Sturmian bounds for H₆⁵⁺ as a piece of the square lattice

Nuclei 1–6, each of charge 1, are fixed in the xy plane at (0,0), (0,1), (1,1), (2,1), (2,2) and (3,1). An electron in ℝ³, at distances r₁, …, r₆ from them, has H = −½Δ − 1/r₁ − … − 1/r₆ in atomic units. We enclose its ground energy E.

Bounds are rounded outwards (lower ones down, upper ones up), and the ratios Mv/v up for E's lower bound and down for its upper one. Gaps and percentages of −E come from the printed bounds.

The point group is Cs, and no two sites are equivalent. The table gives the distances Rᵢⱼ, the potential of the other charges Zⱼ, and ⟨H⟩ (rounded up) in each nucleus's own 1s orbital. Distances, overlaps and matrices are shown rounded, but used unrounded.
site | to 1 | to 2 | to 3 | to 4 | to 5 | to 6 | Σ Zⱼ/Rᵢⱼ | 1s energy
1 | 0 | 1 | 1.41 | 2.24 | 2.83 | 3.16 | 2.82 | −2.92
2 | 1 | 0 | 1 | 2 | 2.24 | 3 | 3.28 | −3.19
3 | 1.41 | 1 | 0 | 1 | 1.41 | 2 | 3.91 | −3.64
4 | 2.24 | 2 | 1 | 0 | 1 | 1 | 3.95 | −3.59
5 | 2.83 | 2.24 | 1.41 | 1 | 0 | 1.41 | 3.21 | −3.22
6 | 3.16 | 3 | 2 | 1 | 1.41 | 0 | 2.86 | −2.95
Site 3 gives E ≤ −3.64, and merging all 6 units of charge gives E ≥ −18.

In the inner product of −½Δ + k²/2, k/rᵢ = Σₙ Pᵢₙ/n, where Pᵢₙ projects on the n² Sturmians of shell n about site i (hydrogen orbitals, all with exponent k). So H ≥ −k²/2 exactly when K = Σ ZᵢPᵢₙ/n is at most k (Birman–Schwinger). Past shell N, replacing 1/n by 1/(N+1) raises K and gives a lower bound on E, while replacing it by 0 gives an upper bound. As Σₙ Pᵢₙ = 1, either leaves a finite matrix.

For N = 1, K ≤ 3 + ½Σ ZᵢPᵢ₁, and that sum's nonzero eigenvalues are those of Mᵢⱼ = S(Rᵢⱼ)Zⱼ, with the overlap S(R) = (1+kR)e^(−kR). For a positive v, the top one lies between the least and greatest (Mv)ᵢ/vᵢ (Collatz–Wielandt). At k = 3.7, S(1) = 0.116, S(1.41) = 0.033, S(2) = 0.0051, S(2.24) = 0.0024 and the rest are under 0.0005. Here are M and a v:
M | 1 | 2 | 3 | 4 | 5 | 6 | v | Mv/v
1 | 1 | 0.116 | 0.033 | 0.002 | <0.001 | <0.001 | 1 | 1.153
2 | 0.116 | 1 | 0.116 | 0.005 | 0.002 | <0.001 | 1 | 1.241
3 | 0.033 | 0.116 | 1 | 0.116 | 0.033 | 0.005 | 1 | 1.305
4 | 0.002 | 0.005 | 0.116 | 1 | 0.116 | 0.116 | 1 | 1.357
5 | <0.001 | 0.002 | 0.033 | 0.116 | 1 | 0.033 | 1 | 1.186
6 | <0.001 | <0.001 | 0.005 | 0.116 | 0.033 | 1 | 1 | 1.155
So K ≤ 3 + 1.357/2 ≤ 3.7, and E ≥ −6.845.
For the upper bound, K ≥ Σ ZᵢPᵢ₁. At k = 2, S(1) = 0.406, S(1.41) = 0.226, S(2) = 0.092, S(2.24) = 0.063, S(2.83) = 0.023, S(3) = 0.017 and S(3.16) = 0.013. Here are M and a v:
M | 1 | 2 | 3 | 4 | 5 | 6 | v | Mv/v
1 | 1 | 0.406 | 0.226 | 0.063 | 0.023 | 0.013 | 3 | 2.066
2 | 0.406 | 1 | 0.406 | 0.092 | 0.063 | 0.017 | 4 | 2.002
3 | 0.226 | 0.406 | 1 | 0.406 | 0.226 | 0.092 | 5 | 2.102
4 | 0.063 | 0.092 | 0.406 | 1 | 0.406 | 0.406 | 5 | 2.085
5 | 0.023 | 0.063 | 0.226 | 0.406 | 1 | 0.226 | 4 | 2.040
6 | 0.013 | 0.017 | 0.092 | 0.406 | 0.226 | 1 | 3 | 2.167
So K reaches 2.002 ≥ 2, and E ≤ −2.

More shells, with k tuned, give these bounds in interval arithmetic. Only functions invariant under Cs are needed, as the ground state is positive.
N | functions | tail 6/(N+1) | lower | upper | gap/(−E) | time
1 | 6 | 3 | −6.61 | −2.08 | 106% | 70 ms
2 | 24 | 2 | −4.80 | −3.08 | 40% | 40 ms
3 | 60 | 3/2 | −4.43 | −3.76 | 16% | 50 ms
4 | 120 | 6/5 | −4.34 | −4.10 | 5.6% | 70 ms
6 | 336 | 6/7 | −4.301 | −4.258 | 1.0% | 0.2 s
8 | 720 | 2/3 | −4.295 | −4.279 | 0.37% | 1.1 s
11 | 1716 | 1/2 | −4.2913 | −4.2854 | 0.14% | 5.6 s
From N = 6 to 11 the gap falls like N^−3.3. The upper bound passes site 3's −3.64 by N = 3. An uncertified Ritz calculation in 294 Gaussians gives −4.2891.

A cut only misprices the weight beyond it. Here, uncertified, are the N = 11 trial state's weights ⟨Pᵢₙ⟩ in percent, the Gaussians' ⟨1/rᵢ⟩ = −∂E/∂Zᵢ, and the same derivative of the N = 2 lower bound.
site | n=1 | 2 | 3 | 4 | 5 | 6 | n>6 | ⟨1/rᵢ⟩ | at N=2
1 | 4.3 | 14.2 | 26.3 | 26.5 | 16.4 | 6.5 | 5.8 | 0.601 | 0.902
2 | 11.3 | 23.4 | 28.3 | 21.1 | 9.6 | 3.0 | 3.3 | 0.764 | 1.04
3 | 43.3 | 34.7 | 17.4 | 2.7 | 1.0 | 0.3 | 0.6 | 1.27 | 1.42
4 | 42.6 | 35.7 | 15.0 | 4.1 | 1.5 | 0.4 | 0.7 | 1.26 | 1.56
5 | 17.4 | 35.2 | 30.5 | 10.5 | 3.6 | 1.2 | 1.6 | 0.923 | 1.18
6 | 7.3 | 22.0 | 32.4 | 21.7 | 8.9 | 3.7 | 4.0 | 0.706 | 1.02
So ⟨−½Δ⟩ ≈ −4.289 + 0.601 + 0.764 + 1.27 + 1.26 + 0.923 + 0.706 ≈ 1.2. Cutting only some sites from 8 shells to 2 drops the lower bound from −4.295 to −4.447 for {1} (3.5% of −E), −4.400 for {6} (2.5%), −4.394 for {2} (2.3%), −4.340 for {5} (1.1%), −4.313 for {4} (0.42%) and −4.307 for {3} (0.28%).

Taking one nucleus away, with the others fixed, releases its repulsion less the rise in E:
removed | N | new E | repulsion lost | net energy released
1 | 10 | [−3.7611, −3.7555] | [2.8241, 2.8242] | [2.288, 2.300]
2 | 10 | [−3.6595, −3.6530] | [3.2805, 3.2806] | [2.642, 2.655]
3 | 10 | [−3.2535, −3.2453] | [3.9142, 3.9143] | [2.868, 2.883]
4 | 10 | [−3.3209, −3.3129] | [3.9472, 3.9473] | [2.968, 2.983]
5 | 10 | [−3.5254, −3.5183] | [3.2149, 3.2150] | [2.441, 2.455]
6 | 12 | [−3.6888, −3.6852] | [2.8566, 2.8567] | [2.2505, 2.2601]
Losing nucleus 4 provably releases most among these.